Magnetization steps of spins 1/2 on a ring of 11 with one edge capped

All 12 sites have spin s = 1/2. H = Σ J Sᵢ·Sⱼ over 13 bonds:
J = 1 on 1–2, 1–11, 1–12, 2–3, 2–12, 3–4, 4–5, 5–6, 6–7, 7–8, 8–9, 9–10, 10–11
Bound the lowest energy E(S) of each total spin. With M the total Sᶻ, which M are provably the ground state's in H − hM?

Bounds on E(S) are rounded outwards (lower ones down, upper ones up), and the largest ε is rounded up. Gaps, steps and percentages come from the printed numbers.

The polarized state has E(6) = 13×0.25 = 3.25. A magnon Σ uᵢS⁻ᵢ lowers this by ε if εuᵢ = Σⱼ J sⱼ(uᵢ − uⱼ). Here Σⱼ J sⱼ is 1.5 on {1,2} and 1 on {3…12}, which leads to ε(ε − 1/2)(ε − 1)(ε − 3/2)(ε − 2)(ε² − 2ε + 1/4)(ε⁵ − 6ε⁴ + 13ε³ − (49/4)ε² + (75/16)ε − 1/2) = 0. The largest ε is just under 2.2495. Magnons are bosons whose hard cores and SᶻSᶻ repulsion (J > 0) only raise the energy, so E(6 − k) ≥ 3.25 − 2.2495k, and ε is the saturation field.

For S = 2, split H − 2M into solvable pieces, whose minima add up to a lower bound. S(A) sums the spins on the sites A, and a ⊗ b → c gives the sizes of two spins and of their sum. M′ is a piece's own M:
  S₁·S₁₁ − M′ is least at 1/2 ⊗ 1/2 → 0: −0.75 − 1×0 = −0.75; likewise S₂·S₃
  S₃·S₄ − M′ is least at 1/2 ⊗ 1/2 → 0: −0.75 − 1×0 = −0.75; likewise S₁₀·S₁₁
  S₄·S₅ − M′ is least at 1/2 ⊗ 1/2 → 0: −0.75 − 1×0 = −0.75; likewise S₉·S₁₀
  S₅·S₆ − M′ is least at 1/2 ⊗ 1/2 → 0: −0.75 − 1×0 = −0.75; likewise S₈·S₉
  S₆·S₇ − M′ is least at 1/2 ⊗ 1/2 → 0: −0.75 − 1×0 = −0.75; likewise S₇·S₈
  0.5 S(1,2,12)² − M′ is least at spin 1/2: 0.5×0.75 − 1×(1/2) = −0.125
The pieces' fields total 2×1 = 2 on 1…11; 1 on 12. The field missing on single spins costs at most 1×(1/2) = 0.5. Subtract the squares' s(s+1) terms, 1.125. The sum is −2×0.75 − 2×0.75 − 2×0.75 − 2×0.75 − 2×0.75 − 0.125 − 0.5 − 1.125 = −9.25, so at M = S, E(S) ≥ −9.25 + 2S.

A moment bound minimizes ⟨H⟩ requiring only ⟨O†O⟩ ≥ 0 for spin polynomials O of a given degree (at degree 3, scalars and vectors on connected sites), and that S² acts as S(S+1) in the moments used. From degree 2 it also uses two facts about a sector's lowest state: ⟨[H, Sᵢ·Sⱼ×Sₖ]⟩ = 0, and ⟨[O, [H, O]]⟩ ≥ 0 for O = Σ c Sᵢ·Sⱼ. At S = 2 the sizes are 36 (<0.1 s), 796 (1 s) and 1213 (2 s) moments. Certified bounds on E(S), with the pieces retuned for each S:
S | multiplets | magnons ≥ | pieces ≥ | degree 1 ≥ | degree 2 ≥ | degree 3 ≥ | trial ≤
5 | 11 | 1.000 | 0.750 | −3.652 | 1.000 | 1.000 | 1.001
4 | 54 | −1.249 | −1.250 | −5.311 | −1.029 | −0.957 | −0.918
3 | 154 | −3.499 | −3.250 | −6.620 | −2.823 | −2.731 | −2.622
2 | 275 | −5.748 | −5.250 | −7.583 | −4.213 | −4.110 | −3.998
1 | 297 | −7.998 | −5.750 | −8.209 | −5.008 | −4.955 | −4.929
0 | 132 | −10.247 | −5.750 | −8.394 | −5.249 | −5.243 | −5.241

Relative to the spectrum's width, about 3.25 + 5.241 = 8.491, the worst gaps to the trial energies are 59% for magnons (at S = 0), 15% for pieces (at S = 2), 55% for degree 1 (at S = 5), 2.5% for degree 2 (at S = 2) and 1.3% for degree 3 (at S = 2).

M = S is lowest wherever its trial energy − hS is below the lower bound − hS′ of every other spin S′. That proves these steps below saturation:
  M = 0 between h = 0 and −4.955 + 5.241 = 0.286
  M = 1 between h = −4.929 + 5.243 = 0.314 and −4.11 + 4.929 = 0.819
  M = 2 between h = −3.998 + 4.955 = 0.957 and −2.731 + 3.998 = 1.267
  M = 3 between h = −2.622 + 4.11 = 1.488 and −0.957 + 2.622 = 1.665
  M = 4 between h = −0.918 + 2.731 = 1.813 and 1 + 0.918 = 1.918
  M = 5 between h = 1.001 + 0.957 = 1.958 and 3.25 − 1.001 = 2.249
The widest of these, at 1/6 of the full M, spans 22% of the saturation field.